A three-state model of the valence population of H in triplet TiH₂, bounded by hand

TiH₂ lies in the yz plane, with z pointing from Ti along the bisector of its two equal bonds. It has Ti–H = 1.76 Å and ∠HTiH = 126°. Take the Coulomb Hamiltonian Ĥ of 6 electrons (18 more are frozen) in 8 orbitals: 6a₁² 3b₂² 7a₁¹ 8a₁¹ of Hartree–Fock (ROHF) in def2-TZVP, and the 4 virtual combinations closest to the MINAO space. A is the valence population of H, the number of electrons in its atomic orbital, averaged over the 2 such atoms. Atomic orbitals are the valence MINAO functions, projected on the active orbitals and Löwdin-orthogonalized.

Keep only the ROHF determinant Φ and the normalized parts 3b₂² → 9a₁² of ĤΦ and 6a₁ → 9a₁ of AΦ. In that order, rounding defines a finite model. With rows separated by semicolons, the energy above Φ's, in 0.01 Eh, is
H = [0, 5, 0; 5, 75, −12; 0, −12, 44],
and A = 1.5433 + 0.01B, with
B = [0, 0, 34; 0, −54, 0; 34, 0, −14].
Enclose ⟨B⟩ in the lowest eigenvector ψ of H, whose eigenvalue is E₀. Bounds are rounded outwards.

The bounds on s² and 2sΔ, and the second proof's energy U, are rounded up before they are used. Widths and the percentage come from the printed numbers.

Without its first row and column, H has Gershgorin discs that start at 75 − 12 = 63 and 44 − 12 = 32. By interlacing, its second eigenvalue is at least β = 32. The discs of B give −54 ≤ B ≤ 34. A trial vector with mean energy U and variance σ² is within an angle of ψ whose sine s obeys s² ≤ σ²/(σ² + (β − U)²). If B has mean b and variance Δ² in it, splitting ψ along and across it gives b − 2sΔ − s²(b + 54) ≤ ⟨B⟩ ≤ b + 2sΔ + s²(34 − b).

Φ itself has U = b = 0, σ² = 5² = 25 and Δ² = 34² = 1156. So s² ≤ 25/(25 + 32²) ≈ 0.0239, 2sΔ ≤ 10.6, and ⟨B⟩ lies in [−12, 12].

First-order perturbation theory gives (1, −5/75, 0/44), and 20 times that rounds to v = (20, −1, 0). Then v·v = 401, Hv = (−5, 25, 12) and Bv = (0, 54, 680), so U = −125/401 ≈ −0.31172, σ² = 794/401 − U² ≈ 1.8829, b = −54/401 ≈ −0.135 and Δ² = 465316/401 − b² ≈ 1160. So s² ≤ 1.8829/(1.8829 + 32.312²) ≈ 0.00181, 2sΔ ≤ 2.90, and ⟨B⟩ lies in [−3.2, 2.9].

Correcting each entry but the first by its residual over H_ii − U gives (20, −1 − 24.7/75.3, −12/44.3), and 5 times that rounds to v = (100, −7, −1). Then v·v = 10050, Hv = (−35, −13, 40) and Bv = (−34, 378, 3414), so U = −3449/10050 ≈ −0.343184, σ² = 2994/10050 − U² ≈ 0.18014, b = −9460/10050 ≈ −0.941 and Δ² = 11799436/10050 − b² ≈ 1173. So s² ≤ 0.18014/(0.18014 + 32.343²) ≈ 0.000173, 2sΔ ≤ 0.902, and ⟨B⟩ lies in [−1.9, 0.0].

Correcting each entry but the first by its residual over H_ii − U gives (100, −7 + 15.4/75.3, −1 − 39.7/44.3), and 5 times that rounds to v = (500, −34, −9). Then v·v = 251237, Hv = (−170, 58, 12) and Bv = (−306, 1836, 17126), so U = −87080/251237 ≈ −0.34660500, σ² = 32408/251237 − U² ≈ 0.0088587, b = −369558/251237 ≈ −1.471 and Δ² = 296764408/251237 − b² ≈ 1179. So s² ≤ 0.0088587/(0.0088587 + 32.347²) ≈ 8.47×10⁻⁶, 2sΔ ≤ 0.200, and ⟨B⟩ lies in [−1.68, −1.27].

A second proof needs no gap. If H + λB − L is positive, its mean in ψ gives λ⟨B⟩ ≥ L − E₀ ≥ L − U, with U = −0.3466 from the last v. Each L is just under the lowest eigenvalue of H + λB, found numerically, at the best of 12 round λ of each sign. For λ = 0.002 and L = −0.34993 that matrix is [0.34993, 5, 0.068; 5, 75.24193, −12; 0.068, −12, 44.32193]. Eliminating from the last row up, exactly but shown rounded, leaves [0.349826, 5.018411; 5.018411, 71.992974], and finally 0.349826 − 5.018411²/71.992974 ≈ 8×10⁻⁶. All pivots are positive, so ⟨B⟩ ≥ (−0.34993 + 0.3466)/0.002 = −1.665.

For λ = −0.002 and L = −0.3438 that matrix is [0.3438, 5, −0.068; 5, 75.4518, −12; −0.068, −12, 44.3718]. Eliminating from the last row up, exactly but shown rounded, leaves [0.343696, 4.98161; 4.98161, 72.206496], and finally 0.343696 − 4.98161²/72.206496 ≈ 9×10⁻⁶. All pivots are positive, so ⟨B⟩ ≤ (−0.3438 + 0.3466)/(−0.002) = −1.4.

The second proof's interval is 1.5 times narrower than the first proof's best. Together they put ⟨B⟩ in [−1.665, −1.4], and this model's ⟨A⟩ in [1.52665, 1.5293]. Diagonalization (uncertified) gives E₀ = −0.34674, a second eigenvalue of 40.0 against β = 32, and ⟨B⟩ = −1.533, of whose size the width is 17%. With all ³A₁ states of these orbitals, ⟨A⟩ would be 1.494; the bounds cover neither the truncation nor the rounding.